Two-electron density-matrix bounds for triplet ZrH₂, (6e, 8o)

The model geometry, chosen for the triplet, is C2v, with these bond lengths in Å: each Zr–H 1.86. Angle: H1–Zr–H2 119°. H is the Coulomb Hamiltonian of 6 electrons in the 8 natural orbitals of a ³A₁ CASSCF/def2-SVP (core potential on Zr) solution, with 4 inner orbitals (2 a₁, 1 b₁, 1 b₂) kept full. This finite model is defined by its integrals in double precision, and its lower bounds say nothing about the continuum.

Orbitals (C2v labels; main atomic weights; outer means beyond the valence shells):
1 (a₁): σ(Zr–H); H 1s 70%, Zr 5s 15%
2 (b₂): σ(Zr–H); H 1s 74%, Zr 4d 23%
3 (a₁): Zr 4d
4 (a₁): on Zr; Zr 4d 49%, Zr 5s 46%
5 (a₁): σ*(Zr–H); Zr 5s 36%, H 1s 27%, non-valence 13%
6 (b₂): partly outer
7 (a₂), 8 (b₁): outer H p

The determinant Φ with occupations |22110000⟩ and unpaired spins up lies at −47.5839 hartree. E is H's lowest triplet eigenvalue, in millihartree (mEh) from there, and −E will be called the correlation energy. How closely does each positivity condition bound E, and what does it forbid?

Energy bounds are rounded outwards (lower ones down, upper ones up). The gaps and percentages that follow come from the printed numbers, and are rounded down where marked ≥.

⟨H⟩ is linear in the one- and two-electron density matrices (the moments), so its minimum under conditions that every state obeys is a lower bound, here certified in interval arithmetic. The minimizing moments are called the optimum. With annihilators a, occupations n = a†a and their total N, ⟨B†B⟩ ≥ 0 for any linear combination B of monomials aa (D), a†a† (Q) or a†a (G). For aaa (T1) or a†aa (T2), the three-electron terms cancel in ⟨B†B + BB†⟩ ≥ 0. With S_z = S = 1, the sum rules are ⟨X(N↑ − 4)⟩ = ⟨X(N↓ − 2)⟩ = ⟨XS₊⟩ = 0 for X = 1 or a†a. They fix 6 ↑↑, 8 ↑↓ and 1 ↓↓ electron pairs, and 6, 24 and 15 hole pairs. The 840 distinct moments fill blocks of these sizes.
operators | A₁ | A₂ | B₁ | B₂
D, Q, ΔS_z = 0 | 22 | 12 | 12 | 18
D, Q, ΔS_z = ±1 | 7 | 6 | 6 | 9
G, ΔS_z = 0 | 44 | 24 | 24 | 36
G, ΔS_z = ±1 | 22 | 12 | 12 | 18
T1, ΔS_z = ±1/2 | 58 | 52 | 52 | 62
T1, ΔS_z = ±3/2 | 10 | 15 | 15 | 16
T2, ΔS_z = ±1/2 | 206 | 164 | 164 | 202
T2, ΔS_z = ±3/2 | 58 | 52 | 52 | 62

H couples Φ by V = 128 mEh to a function with occupations |11111100⟩ that lies Δ = 1543 above it, so those two alone reach about Δ/2 − √(V² + Δ²/4) = −11. Full CI (366 ³A₁ functions) gives a state Ψ with the leading weights |22110000⟩ 0.970, |11111100⟩ 0.011, |20112000⟩ 0.0037, |20110200⟩ 0.0033, |02112000⟩ 0.0033, |11110011⟩ 0.0022 and occupations 1.973, 1.968, 1.000, 1.000, 0.028, 0.023, 0.005, 0.004. Ψ proves E ≤ −39.4791 and is numerically exact, so a lower bound's gap to that is its own slack. Among cheaper upper bounds, CISD (71 functions) gives −38.88, CISDT (213 functions) gives −38.94 and CISDTQ (336 functions) gives −39.4791, with excitations counted by orbital occupations.

In the ladder, Pauli caps each spin orbital at one electron. An eigenvalue is the least value of a condition's mean square over B with coefficients of norm 1, and the last column has those below −10⁻⁵ of the next two conditions, at each optimum.
conditions | E ≥ | gap | gap over −E | seconds | eigenvalues
D | −1819 | 1779.5209 | 4508% | 0.8 | Q −2.0, G −6.5
D+Pauli | −813 | 773.5209 | 1959% | 0.3 | Q −1.0, G −3.0
DQ | −60.6 | 21.1209 | 53% | 0.4 | G −0.090, T1 −0.040
DG | −40.070 | 0.5909 | 1.5% | 0.6 | Q −0.0068, T1 −0.0079
DQG | −39.937 | 0.4579 | 1.2% | 0.8 | T1 −0.0015, T2 −0.0037
DQG+T1 | −39.6787 | 0.1996 | 0.51% | 1.7 | T2 −0.0019
DQG+T2 | −39.4817 | 0.0026 | 0.0066% | 9.6 | –
DQG+T1+T2 | −39.4817 | 0.0026 | 0.0066% | 11 | –

D alone lets orbital 2 [σ(Zr–H)] hold 2.90 electrons, and Pauli closes 57% of the D gap.

The D+Pauli optimum violates Q, for example on orbitals 2 [σ(Zr–H)], 3 [Zr 4d] and 4 [on Zr]. Take B₁ = a†₂↓a†₄↑ and B₂ = a†₂↓a†₃↑.
rounded mean of | Ψ | D+Pauli
B₁†B₁ = (1−n₂↓)(1−n₄↑) = 1 − n₂↓ − n₄↑ + n₂↓n₄↑ | 0.000 | 0.189
B₂†B₂ = (1−n₂↓)(1−n₃↑) = 1 − n₂↓ − n₃↑ + n₂↓n₃↑ | 0.000 | −0.208
B₁†B₂ = −(1 − n₂↓)a†₃↑a₄↑ | 0.000 | 0.899
The last column's −0.208 for B₂ is already impossible, and the cross term makes it worse. For B = B₁ − B₂, ⟨B†B⟩ = 0.189 − 0.208 − 2×0.899 = −1.817, against 0.000 in Ψ. In all, Q closes 97% of the D+Pauli gap. Imposing this 2×2 block alone gains next to nothing. All of Q on these 3 orbitals gives E ≥ −808, or 0.7% of the gain from Q.

The DQ optimum violates G, for example on orbitals 1, 2 [σ(Zr–H)]. Take B₁ = a†₂↓a₁↑ and B₂ = a†₁↓a₂↑.
rounded mean of | Ψ | DQ
B₁†B₁ = n₁↑(1−n₂↓) = n₁↑ − n₁↑n₂↓ | 0.009 | 0.001
B₂†B₂ = (1−n₁↓)n₂↑ = n₂↑ − n₁↓n₂↑ | 0.007 | −0.004
B₁†B₂ = a†₁↑a₂↓a†₁↓a₂↑ = −a†₁↑a†₁↓a₂↓a₂↑ | −0.007 | −0.014
The last column's −0.004 for B₂ is already impossible, and the cross term makes it worse. For B = B₁ + B₂, ⟨B†B⟩ = 0.001 − 0.004 − 2×0.014 = −0.031, against 0.002 in Ψ. In all, G closes 98% of the DQ gap. Imposing this 2×2 block alone gives E ≥ −58.17, or 12% of the gain from G. All of G on these 2 orbitals gives E ≥ −55.11, or 27% of that gain.

The DG optimum violates Q, for example on orbitals 1, 2 [σ(Zr–H)], 5 [σ*(Zr–H)] and 6 [partly outer]. Take B₁ = a†₆↑a†₆↓, B₂ = a†₅↑a†₅↓, B₃ = a†₂↑a†₂↓ and B₄ = a†₁↑a†₁↓.
rounded mean of | Ψ | DG
B₁†B₁ = (1−n₆↑)(1−n₆↓) = 1 − n₆↑ − n₆↓ + n₆↑n₆↓ | 0.9825 | 0.9832
B₂†B₂ = (1−n₅↑)(1−n₅↓) = 1 − n₅↑ − n₅↓ + n₅↑n₅↓ | 0.9798 | 0.9810
B₃†B₃ = (1−n₂↑)(1−n₂↓) = 1 − n₂↑ − n₂↓ + n₂↑n₂↓ | 0.0086 | 0.0091
B₄†B₄ = (1−n₁↑)(1−n₁↓) = 1 − n₁↑ − n₁↓ + n₁↑n₁↓ | 0.0063 | 0.0070
B₁†B₂ = a₆↓a₆↑a†₅↑a†₅↓ = a†₅↑a†₅↓a₆↓a₆↑ | 0.0060 | 0.0068
B₁†B₃ = a₆↓a₆↑a†₂↑a†₂↓ = a†₂↑a†₂↓a₆↓a₆↑ | −0.0578 | −0.0657
B₁†B₄ = a₆↓a₆↑a†₁↑a†₁↓ = a†₁↑a†₁↓a₆↓a₆↑ | −0.0412 | −0.0421
B₂†B₃ = a₅↓a₅↑a†₂↑a†₂↓ = a†₂↑a†₂↓a₅↓a₅↑ | −0.0608 | −0.0622
B₂†B₄ = a₅↓a₅↑a†₁↑a†₁↓ = a†₁↑a†₁↓a₅↓a₅↑ | −0.0572 | −0.0644
B₃†B₄ = a₂↓a₂↑a†₁↑a†₁↓ = a†₁↑a†₁↓a₂↓a₂↑ | 0.0070 | 0.0031
For B = B₁ + B₂ + 7B₃ + 7B₄, the last column gives ⟨B†B⟩ = 0.9832 + 0.9810 + 49×0.0091 + 49×0.0070 + 2×0.0068 − 14×0.0657 − 14×0.0421 − 14×0.0622 − 14×0.0644 + 98×0.0031 = −0.2111, against 0.3524 in Ψ. In all, Q closes 23% of the DG gap. Imposing this 4×4 block alone gives E ≥ −40.067, or 2.3% of the gain from Q. All of Q on these 4 orbitals gives E ≥ −40.046, or 18% of that gain.

The DQG optimum violates T1, for example on orbitals 1, 2 [σ(Zr–H)], 4 [on Zr], 5 [σ*(Zr–H)] and 6 [partly outer]. Take B₁ = a₅↑a₄↑a₁↑ and B₂ = a₆↑a₄↑a₂↑ (braces are anticommutators).
rounded mean of | Ψ | DQG
{B₁†, B₁} = n₁↑n₄↑n₅↑ + (1−n₁↑)(1−n₄↑)(1−n₅↑) = 1 − n₁↑ − n₄↑ − n₅↑ + n₁↑n₄↑ + n₁↑n₅↑ + n₄↑n₅↑ | 0.00674 | 0.00496
{B₂†, B₂} = n₂↑n₄↑n₆↑ + (1−n₂↑)(1−n₄↑)(1−n₆↑) | 0.00453 | 0.00343
{B₁†, B₂} = [n₄↑ + (1−n₄↑)]a†₁↑a†₅↑a₆↑a₂↑ = a†₁↑a†₅↑a₆↑a₂↑ | −0.00537 | −0.00432
In the last column the cross term's size exceeds the Cauchy–Schwarz limit √(0.00496×0.00343) = 0.00412. For B = B₁ + B₂, ⟨B†B + BB†⟩ = 0.00496 + 0.00343 − 2×0.00432 = −0.00025, against 0.00053 in Ψ. In all, T1 closes 56% of the DQG gap. Imposing this 2×2 block alone gains next to nothing. All of T1 on these 5 orbitals gives E ≥ −39.914, or 8.9% of the gain from T1.

The DQG optimum violates T2, for example on orbitals 5 [σ*(Zr–H)], 6 [partly outer] and 7, 8 [outer H p]. Take B₁ = a†₅↑a₇↓a₆↓, B₂ = a†₆↑a₈↓a₆↓ and B₃ = a†₇↑a₆↓a₅↓.
rounded mean of | Ψ | DQG
{B₁†, B₁} = (1−n₅↑)n₆↓n₇↓ + n₅↑(1−n₆↓)(1−n₇↓) = n₅↑ − n₅↑n₆↓ − n₅↑n₇↓ + n₆↓n₇↓ | 0.0082 | 0.0085
{B₂†, B₂} = (1−n₆↑)n₆↓n₈↓ + n₆↑(1−n₆↓)(1−n₈↓) | 0.0062 | 0.0057
{B₃†, B₃} = n₅↓n₆↓(1−n₇↑) + (1−n₅↓)(1−n₆↓)n₇↑ | 0.0024 | 0.0009
{B₁†, B₂} = −[n₆↓ + (1−n₆↓)]a†₆↑a†₇↓a₈↓a₅↑ = −a†₆↑a†₇↓a₈↓a₅↑ | 0.0000 | −0.0006
{B₁†, B₃} = [n₆↓ + (1−n₆↓)]a†₇↑a†₇↓a₅↓a₅↑ = a†₇↑a†₇↓a₅↓a₅↑ | 0.0029 | 0.0031
{B₂†, B₃} = −[n₆↓ + (1−n₆↓)]a†₇↑a†₈↓a₆↑a₅↓ = −a†₇↑a†₈↓a₆↑a₅↓ | −0.0025 | −0.0024
For B = B₁ − B₂ − 3B₃, the last column gives ⟨B†B + BB†⟩ = 0.0085 + 0.0057 + 9×0.0009 + 2×0.0006 − 6×0.0031 − 6×0.0024 = −0.0095, against 0.0036 in Ψ. In all, T2 closes 99.4% of the DQG gap. Imposing this 3×3 block alone gives E ≥ −39.933, or 0.9% of the gain from T2. All of T2 on these 4 orbitals gives E ≥ −39.916, or 4.6% of that gain.

The DQG+T1 optimum violates T2, for example on orbitals 5 [σ*(Zr–H)] and 6 [partly outer]. For B = a†₅↓a₆↑a₅↑, {B†, B} = n₅↑(1−n₅↓)n₆↑ + (1−n₅↑)n₅↓(1−n₆↑) = n₅↓ − n₅↑n₅↓ + n₅↑n₆↑ − n₅↓n₆↑ has the mean 0.00026 in Ψ, but −0.00020 in that optimum. In all, T2 closes 99% of the DQG+T1 gap. Imposing this inequality alone gives E ≥ −39.6782, or 0.3% of the gain from T2. All of T2 on these 2 orbitals gives E ≥ −39.6782, or 0.3% of that gain.

The optima's moments, here and above, are uncertified. In this selection, n with no arrow counts both spins, and S is an orbital's spin.
rounded mean of | Ψ | DQG+T1+T2 | DQG+T1 | DQG | DQ
n₁ | 1.973 | 1.973 | 1.972 | 1.972 | 1.969
n₂ | 1.968 | 1.968 | 1.968 | 1.968 | 1.963
n₃ | 1.000 | 1.000 | 1.000 | 1.000 | 0.995
n₄ | 1.000 | 1.000 | 1.000 | 1.000 | 1.001
n₅ | 0.028 | 0.028 | 0.028 | 0.028 | 0.031
n₆ | 0.023 | 0.023 | 0.023 | 0.023 | 0.026
n₇ | 0.005 | 0.005 | 0.005 | 0.005 | 0.008
n₈ | 0.004 | 0.004 | 0.004 | 0.005 | 0.008
a†₅↑a†₅↓a₂↓a₂↑ | −0.061 | −0.061 | −0.059 | −0.060 | −0.068
a†₆↑a†₆↓a₂↓a₂↑ | −0.058 | −0.058 | −0.061 | −0.064 | −0.086
a†₅↑a†₅↓a₁↓a₁↑ | −0.057 | −0.057 | −0.060 | −0.064 | −0.085
S₃·S₄ | 0.250 | 0.250 | 0.250 | 0.250 | 0.245
S₁·S₂ | −0.010 | −0.010 | −0.008 | −0.007 | −0.009

So −39.4817 ≤ E ≤ −39.4791. CISD provably holds at least 38.88/39.937 ≥ 97.3% of the correlation energy by DQG, and 38.88/39.4817 ≥ 98.4% by DQG+T1+T2.